The ground-state spin of Ni₈Cu₆ as an elongated hexagonal bipyramid

Sites 1, 3, 5, 7, 9, 11 are Cu²⁺ (s = 1/2); sites 2, 4, 6, 8, 10, 12, 13, 14 are Ni²⁺ (s = 1). H = Σ J Sᵢ·Sⱼ over 30 bonds (model values, cm⁻¹):
J = 40 on the path 1–2–…–6, the path 7–8–…–12, 1–6, 1–7, 1–13, 3–9, 3–13, 5–11, 5–13, 7–12, 7–14, 9–14, 11–14
J = 4 on 2–8, 2–13, 4–10, 4–13, 6–12, 6–13, 8–14, 10–14, 12–14
Without diagonalizing, which total spin from 0 to 11 has the least energy E(S)? M is the total Sᶻ.

Bounds are rounded outwards (lower ones down, upper ones up) unless marked “about”. Differences and the percentage come from the printed bounds.

Lieb–Mattis fails on the loop 1–2–13–1, with its 3 antiferromagnetic bonds. A best collinear state turns 2, 4, 6, 7, 9, 11, 13 down and frustrates 2–13, 4–13, 6–13, 8–14, 10–14, 12–14, for an energy −426 + 2×24 = −378 and |M| = 0. A matrix-product state certifies E(0) ≤ −489.22. Any sector with a lower bound above that is out.

Split H − 66.5M into solvable pieces and their symmetry images, whose minima add up to a lower bound. S(A) sums the spins on the sites A, and a ⊗ b → c gives the sizes of two spins and of their sum. M′ is a piece's own M:
  7 S₁·S₂ − 10.5M′ is least at 1/2 ⊗ 1 → 1/2: 7×(−1) − 10.5×(1/2) = −12.25 [12 images]
  4 S₂·S₈ − 8M′ is least at 1 ⊗ 1 → 1: 4×(−1) − 8×1 = −12; likewise S₄·S₁₀ and S₆·S₁₂
  3 S₁·S(2,6) − 7.5M′ is least at 1/2 ⊗ 2 → 3/2: 3×(−1.5) − 7.5×(3/2) = −15.75; likewise S₃·S(2,4), S₅·S(4,6), S₇·S(8,12), S₉·S(8,10) and S₁₁·S(10,12)
  20 S₁·S(2,6,7,13) is least at 1/2 ⊗ 7/2 → 3: 20×(−2.25) = −45 [6 images]
  S(1,2,13)² − 3M′ is least at spin 1/2: 0.75 − 3×(1/2) = −0.75 [12 images]
  8 S(1,3)·S(2,13) − 16M′ is least at 1 ⊗ 2 → 1: 8×(−3) − 16×1 = −40 [6 images]
Bonds in several pieces get their full J: 20 + 8 + 7 + 3 + 2 = 40 on 1–2; 2×20 = 40 on 1–7; 20 + 2×8 + 2×2 = 40 on 1–13; 2×2 = 4 on 2–13 (and bonds equivalent by symmetry). The pieces' fields total 2×16 + 2×10.5 + 7.5 + 2×3 = 66.5 on 1, 3, 5, 7, 9, 11; 16 + 2×10.5 + 8 + 2×7.5 + 2×3 = 66 on 2, 4, 6, 8, 10, 12; 3×16 + 6×3 = 66 on 13, 14. The field missing on single spins costs at most 8×0.5×1 = 4. Subtract the squares' s(s+1) terms, 57. The sum is −12×12.25 − 3×12 − 6×15.75 − 6×45 − 12×0.75 − 6×40 − 4 − 57 = −857.5, so at M = S, E(S) ≥ −857.5 + 66.5S. That reaches −489.22 at S ≈ 5.54, and excludes S ≥ 6.

A moment bound minimizes ⟨H⟩ requiring only ⟨O†O⟩ ≥ 0 for spin polynomials O of a given degree (at degree 3, scalars and vectors on connected sites), and that S² acts as S(S+1) in the moments used. Optimality adds two facts about a sector's lowest state: ⟨[H, Sᵢ·Sⱼ×Sₖ]⟩ = 0, and ⟨[O, [H, O]]⟩ ≥ 0 for O = Σ c Sᵢ·Sⱼ. Certified bounds on E(S) (costs are for S = 0), with a dash where one wasn't run:
S | multiplets | degree 1 (15 moments, <0.1 s) ≥ | degree 2 (389, 0.4 s) ≥ | + optimality (389, 0.7 s) ≥ | + degree 3 (2816, 12 s) ≥ | trial ≤
0 | 4181 | −947.82 | −490.42 | −489.97 | −489.28 | −489.22
1 | 11,009 | −942.44 | −487.50 | −487.06 | −486.21 | −486.05
2 | 14,105 | −931.42 | −481.45 | – | – | –
3 | 13,237 | −914.14 | −471.96 | – | – | –
4 | 9877 | −889.43 | −458.40 | – | – | –
5 | 6001 | −855.10 | −439.25 | – | – | –
The spins not listed are already excluded.

Degree 1 removes none; degree 2 removes S = 1 to 5. E(0) is enclosed to 0.06 cm⁻¹ (0.012% of 489.22). So the ground state has S = 0, as the collinear state suggests. The lowest level of another spin lies between −486.21 + 489.22 = 3.01 and −486.05 + 489.28 = 3.23 cm⁻¹ higher. In H − hM, no higher spin crosses before h = 3.01 cm⁻¹, about 3.2 T at g = 2 (0.9337 cm⁻¹ per tesla).

Uncertified, symmetrized ⟨Sᵢ·Sⱼ⟩ at S = 0 in the last relaxation (trial state in brackets), for one bond of each symmetry class: −0.65 (−0.65) on 1–2, −0.24 (−0.24) on 1–7, −0.65 (−0.65) on 1–13, −1.24 (−1.24) on 2–8, 0.97 (0.97) on 2–13.